Bazley against Temple for (μ⁻, μ⁻, ²⁰Ne)

With rounded mass ratios and Coulomb forces alone, (μ⁻, μ⁻, ²⁰Ne) has masses 1, 1 and 180 and charges −1, −1 and 10. In the 3D continuum (ħ = 1),
H = p₁²/2 + p₂²/2 + p₃²/360 + 1/r₁₂ − 10/r₁₃ − 10/r₂₃.
E is the bottom of the spectrum at zero total momentum, with no exchange symmetry imposed.

Final and intermediate bounds are rounded outwards (lower ones down, upper ones up). Gaps come from the printed bounds.

1. Bazley's projection. Dropping p₃²/360 leaves the masses 1 and 1 around a fixed centre. Without 1/r₁₂ the ground state is exp(−10r₁₃ − 10r₂₃), at −50 − 50 = −100, and the next level is 75/2 higher. That alone gives E ≥ −100. The bare ground state has ⟨r₁₂⟩ = 35/(16·10) = 7/32, so by Cauchy–Schwarz 1/r₁₂ is at least 1/(7/32) times its projector. That lifts this one state and leaves the next level where it is.
E ≥ −100 + min(1/(7/32), 75/2) = −668/7 ≥ −95.429. It also shows that H's second level is at least −62.5.

2. Unscreened exponents. For ψ = exp(−9.94r₁₃ − 9.94r₂₃),
Hψ/ψ = −44708629/450000 − 43/(9000r₁₃) − 43/(9000r₂₃) + 1/r₁₂ − (247009/450000)·cos θ, with θ the angle at 3.
1/r₁₃ has mean and standard deviation 9.94, and 1/r₂₃ has 9.94; cos θ has mean 0 and variance 1/3. These are independent.
⟨1/r₁₂⟩ = 5·9.94/8 = 6.2125
⟨1/r₁₂²⟩ = 2·9.94²/3 ≈ 65.8691, so Var(1/r₁₂) ≈ 27.274
⟨1/(r₁₂r₁₃)⟩ = ⟨1/(r₁₂r₂₃)⟩ = 3·9.94²/4 = 74.1027, so each covariance is about 12.350
⟨cos θ/r₁₂⟩ = 9.94/8 = 1.2425
H's mean is −44708629/450000 − (43/9000)·9.94 − (43/9000)·9.94 + 6.2125, between −93.235 and −93.234, so E ≤ −93.234. Its variance, about ((43/9000)·9.94)² + ((43/9000)·9.94)² + (247009/450000)²/3 + 27.274 − (43/4500)·12.350 − (43/4500)·12.350 − (247009/225000)·1.2425, is at most 25.78.
Temple's inequality, mean − variance/(second level − mean), gives E ≥ −93.235 − 25.78/(93.234 − 62.5) ≥ −94.074.

3. Screened exponents. For ψ = exp(−9.6r₁₃ − 9.6r₂₃),
Hψ/ψ = −92.672 − 26/(75r₁₃) − 26/(75r₂₃) + 1/r₁₂ − 0.512·cos θ.
1/r₁₃ has mean and standard deviation 9.6, and 1/r₂₃ has 9.6.
⟨1/r₁₂⟩ = 5·9.6/8 = 6
⟨1/r₁₂²⟩ = 2·9.6²/3 = 61.44, so Var(1/r₁₂) ≈ 25.44
⟨1/(r₁₂r₁₃)⟩ = ⟨1/(r₁₂r₂₃)⟩ = 3·9.6²/4 = 69.12, so each covariance is about 11.52
⟨cos θ/r₁₂⟩ = 9.6/8 = 1.2
H's mean is −92.672 − (26/75)·9.6 − (26/75)·9.6 + 6, or −93.328, so E ≤ −93.328. Its variance, about ((26/75)·9.6)² + ((26/75)·9.6)² + 0.512²/3 + 25.44 − (52/75)·11.52 − (52/75)·11.52 − 1.024·1.2, is at most 30.48.
Temple's inequality gives E ≥ −93.328 − 30.48/(93.328 − 62.5) ≥ −94.317.

4. Retuned exponents, aimed at Temple's bound. For ψ = exp(−9.8r₁₃ − 9.8r₂₃),
Hψ/ψ = −434581/4500 − 131/(900r₁₃) − 131/(900r₂₃) + 1/r₁₂ − (2401/4500)·cos θ.
1/r₁₃ has mean and standard deviation 9.8, and 1/r₂₃ has 9.8.
⟨1/r₁₂⟩ = 5·9.8/8 = 6.125
⟨1/r₁₂²⟩ = 2·9.8²/3 ≈ 64.0267, so Var(1/r₁₂) ≈ 26.511
⟨1/(r₁₂r₁₃)⟩ = ⟨1/(r₁₂r₂₃)⟩ = 3·9.8²/4 = 72.03, so each covariance is about 12.005
⟨cos θ/r₁₂⟩ = 9.8/8 = 1.225
H's mean is −434581/4500 − (131/900)·9.8 − (131/900)·9.8 + 6.125, between −93.302 and −93.301, so E ≤ −93.301. Its variance, about ((131/900)·9.8)² + ((131/900)·9.8)² + (2401/4500)²/3 + 26.511 − (131/450)·12.005 − (131/450)·12.005 − (2401/2250)·1.225, is at most 22.38.
Temple's inequality gives E ≥ −93.302 − 22.38/(93.301 − 62.5) ≥ −94.029.

Result: −94.029 ≤ E ≤ −93.328. Relative to the trial state's total binding, 93.328, the gaps are 7.1% (no repulsion), 2.3% (Bazley), 0.80% (Temple, unscreened exponents), 1.1% (Temple, screened exponents) and 0.75% (Temple, retuned exponents). A large basis gives −93.382 (uncertified), 0.647 above the lower bound and 0.054 below the upper. By Eckart's inequality, the ground state's weight in exp(−9.6r₁₃ − 9.6r₂₃) is at least (93.328 − 62.5)/(94.029 − 62.5) ≥ 0.977.

Second case. With rounded mass ratios and Coulomb forces alone, (π⁻, π⁻, ²⁰Ne) has masses 1, 1 and 133 and charges −1, −1 and 10. In the 3D continuum (ħ = 1),
H = p₁²/2 + p₂²/2 + p₃²/266 + 1/r₁₂ − 10/r₁₃ − 10/r₂₃.

1. Bazley's projection. Dropping p₃²/266 leaves the masses 1 and 1 around a fixed centre. Without 1/r₁₂ the ground state is exp(−10r₁₃ − 10r₂₃), at −50 − 50 = −100, and the next level is 75/2 higher. That alone gives E ≥ −100. The bare ground state has ⟨r₁₂⟩ = 35/(16·10) = 7/32, so by Cauchy–Schwarz 1/r₁₂ is at least 1/(7/32) times its projector.
E ≥ −100 + min(1/(7/32), 75/2) = −668/7 ≥ −95.429. It also shows that H's second level is at least −62.5.

2. Unscreened exponents. For ψ = exp(−9.93r₁₃ − 9.93r₂₃),
Hψ/ψ = −66065283/665000 + 31/(6650r₁₃) + 31/(6650r₂₃) + 1/r₁₂ − (986049/1330000)·cos θ, with θ the angle at 3.
1/r₁₃ has mean and standard deviation 9.93, and 1/r₂₃ has 9.93; cos θ has mean 0 and variance 1/3. These are independent.
⟨1/r₁₂⟩ = 5·9.93/8 = 6.20625
⟨1/r₁₂²⟩ = 2·9.93²/3 = 65.7366, so Var(1/r₁₂) ≈ 27.219
⟨1/(r₁₂r₁₃)⟩ = ⟨1/(r₁₂r₂₃)⟩ = 3·9.93²/4 ≈ 73.9537, so each covariance is about 12.326
⟨cos θ/r₁₂⟩ = 9.93/8 ≈ 1.2413
H's mean is −66065283/665000 + (31/6650)·9.93 + (31/6650)·9.93 + 6.20625, between −93.048 and −93.047, so E ≤ −93.047. Its variance, about ((31/6650)·9.93)² + ((31/6650)·9.93)² + (986049/1330000)²/3 + 27.219 + (31/3325)·12.326 + (31/3325)·12.326 − (986049/665000)·1.2413, is at most 25.80.
Temple's inequality, mean − variance/(second level − mean), gives E ≥ −93.048 − 25.80/(93.047 − 62.5) ≥ −93.893.

3. Screened exponents. For ψ = exp(−9.6r₁₃ − 9.6r₂₃),
Hψ/ψ = −308736/3325 − 218/(665r₁₃) − 218/(665r₂₃) + 1/r₁₂ − (2304/3325)·cos θ.
1/r₁₃ has mean and standard deviation 9.6, and 1/r₂₃ has 9.6.
⟨1/r₁₂⟩ = 5·9.6/8 = 6
⟨1/r₁₂²⟩ = 2·9.6²/3 = 61.44, so Var(1/r₁₂) ≈ 25.44
⟨1/(r₁₂r₁₃)⟩ = ⟨1/(r₁₂r₂₃)⟩ = 3·9.6²/4 = 69.12, so each covariance is about 11.52
⟨cos θ/r₁₂⟩ = 9.6/8 = 1.2
H's mean is −308736/3325 − (218/665)·9.6 − (218/665)·9.6 + 6, between −93.148 and −93.147, so E ≤ −93.147. Its variance, about ((218/665)·9.6)² + ((218/665)·9.6)² + (2304/3325)²/3 + 25.44 − (436/665)·11.52 − (436/665)·11.52 − (4608/3325)·1.2, is at most 28.64.
Temple's inequality gives E ≥ −93.148 − 28.64/(93.147 − 62.5) ≥ −94.083.

4. Retuned exponents, aimed at Temple's bound. For ψ = exp(−9.8r₁₃ − 9.8r₂₃),
Hψ/ψ = −45962/475 − 12/(95r₁₃) − 12/(95r₂₃) + 1/r₁₂ − (343/475)·cos θ.
1/r₁₃ has mean and standard deviation 9.8, and 1/r₂₃ has 9.8.
⟨1/r₁₂⟩ = 5·9.8/8 = 6.125
⟨1/r₁₂²⟩ = 2·9.8²/3 ≈ 64.0267, so Var(1/r₁₂) ≈ 26.511
⟨1/(r₁₂r₁₃)⟩ = ⟨1/(r₁₂r₂₃)⟩ = 3·9.8²/4 = 72.03, so each covariance is about 12.005
⟨cos θ/r₁₂⟩ = 9.8/8 = 1.225
H's mean is −45962/475 − (12/95)·9.8 − (12/95)·9.8 + 6.125, between −93.113 and −93.112, so E ≤ −93.112. Its variance, about ((12/95)·9.8)² + ((12/95)·9.8)² + (343/475)²/3 + 26.511 − (24/95)·12.005 − (24/95)·12.005 − (686/475)·1.225, is at most 21.92.
Temple's inequality gives E ≥ −93.113 − 21.92/(93.112 − 62.5) ≥ −93.830.

Result: −93.830 ≤ E ≤ −93.147. Relative to the trial state's total binding, 93.147, the gaps are 7.4% (no repulsion), 2.4% (Bazley), 0.80% (Temple, unscreened exponents), 1.0% (Temple, screened exponents) and 0.73% (Temple, retuned exponents). A large basis gives −93.198 (uncertified). By Eckart's inequality, the ground state's weight in exp(−9.6r₁₃ − 9.6r₂₃) is at least (93.147 − 62.5)/(93.830 − 62.5) ≥ 0.978.

Third case. With rounded mass ratios and Coulomb forces alone, (K⁻, K⁻, ²⁰Ne) has masses 1, 1 and 38 and charges −1, −1 and 10. In the 3D continuum (ħ = 1),
H = p₁²/2 + p₂²/2 + p₃²/76 + 1/r₁₂ − 10/r₁₃ − 10/r₂₃.

1. Bazley's projection. Dropping p₃²/76 leaves the masses 1 and 1 around a fixed centre. Without 1/r₁₂ the ground state is exp(−10r₁₃ − 10r₂₃), at −50 − 50 = −100, and the next level is 75/2 higher. That alone gives E ≥ −100. The bare ground state has ⟨r₁₂⟩ = 35/(16·10) = 7/32, so by Cauchy–Schwarz 1/r₁₂ is at least 1/(7/32) times its projector.
E ≥ −100 + min(1/(7/32), 75/2) = −668/7 ≥ −95.429. It also shows that H's second level is at least −62.5.

2. Unscreened exponents. For ψ = exp(−9.74r₁₃ − 9.74r₂₃),
Hψ/ψ = −9249591/95000 − 7/(1900r₁₃) − 7/(1900r₂₃) + 1/r₁₂ − (237169/95000)·cos θ, with θ the angle at 3.
1/r₁₃ has mean and standard deviation 9.74, and 1/r₂₃ has 9.74; cos θ has mean 0 and variance 1/3. These are independent.
⟨1/r₁₂⟩ = 5·9.74/8 = 6.0875
⟨1/r₁₂²⟩ = 2·9.74²/3 ≈ 63.2451, so Var(1/r₁₂) ≈ 26.187
⟨1/(r₁₂r₁₃)⟩ = ⟨1/(r₁₂r₂₃)⟩ = 3·9.74²/4 = 71.1507, so each covariance is about 11.858
⟨cos θ/r₁₂⟩ = 9.74/8 = 1.2175
H's mean is −9249591/95000 − (7/1900)·9.74 − (7/1900)·9.74 + 6.0875, between −91.349 and −91.348, so E ≤ −91.348. Its variance, about ((7/1900)·9.74)² + ((7/1900)·9.74)² + (237169/95000)²/3 + 26.187 − (7/950)·11.858 − (7/950)·11.858 − (237169/47500)·1.2175, is at most 22.02.
Temple's inequality, mean − variance/(second level − mean), gives E ≥ −91.349 − 22.02/(91.348 − 62.5) ≥ −92.113.

3. Screened exponents. For ψ = exp(−9.4r₁₃ − 9.4r₂₃),
Hψ/ψ = −86151/950 − 67/(190r₁₃) − 67/(190r₂₃) + 1/r₁₂ − (2209/950)·cos θ.
1/r₁₃ has mean and standard deviation 9.4, and 1/r₂₃ has 9.4.
⟨1/r₁₂⟩ = 5·9.4/8 = 5.875
⟨1/r₁₂²⟩ = 2·9.4²/3 ≈ 58.9067, so Var(1/r₁₂) ≈ 24.391
⟨1/(r₁₂r₁₃)⟩ = ⟨1/(r₁₂r₂₃)⟩ = 3·9.4²/4 = 66.27, so each covariance is about 11.045
⟨cos θ/r₁₂⟩ = 9.4/8 = 1.175
H's mean is −86151/950 − (67/190)·9.4 − (67/190)·9.4 + 5.875, between −91.440 and −91.439, so E ≤ −91.439. Its variance, about ((67/190)·9.4)² + ((67/190)·9.4)² + (2209/950)²/3 + 24.391 − (67/95)·11.045 − (67/95)·11.045 − (2209/475)·1.175, is at most 27.13.
Temple's inequality gives E ≥ −91.440 − 27.13/(91.439 − 62.5) ≥ −92.378.

4. Retuned exponents, aimed at Temple's bound. For ψ = exp(−9.6r₁₃ − 9.6r₂₃),
Hψ/ψ = −44928/475 − 14/(95r₁₃) − 14/(95r₂₃) + 1/r₁₂ − (1152/475)·cos θ.
1/r₁₃ has mean and standard deviation 9.6, and 1/r₂₃ has 9.6.
⟨1/r₁₂⟩ = 5·9.6/8 = 6
⟨1/r₁₂²⟩ = 2·9.6²/3 = 61.44, so Var(1/r₁₂) ≈ 25.44
⟨1/(r₁₂r₁₃)⟩ = ⟨1/(r₁₂r₂₃)⟩ = 3·9.6²/4 = 69.12, so each covariance is about 11.52
⟨cos θ/r₁₂⟩ = 9.6/8 = 1.2
H's mean is −44928/475 − (14/95)·9.6 − (14/95)·9.6 + 6, between −91.415 and −91.414, so E ≤ −91.414. Its variance, about ((14/95)·9.6)² + ((14/95)·9.6)² + (1152/475)²/3 + 25.44 − (28/95)·11.52 − (28/95)·11.52 − (2304/475)·1.2, is at most 18.80.
Temple's inequality gives E ≥ −91.415 − 18.80/(91.414 − 62.5) ≥ −92.066.

Result: −92.066 ≤ E ≤ −91.439. Relative to the trial state's total binding, 91.439, the gaps are 9.4% (no repulsion), 4.4% (Bazley), 0.74% (Temple, unscreened exponents), 1.0% (Temple, screened exponents) and 0.69% (Temple, retuned exponents). A large basis gives −91.480 (uncertified). By Eckart's inequality, the ground state's weight in exp(−9.4r₁₃ − 9.4r₂₃) is at least (91.439 − 62.5)/(92.066 − 62.5) ≥ 0.978.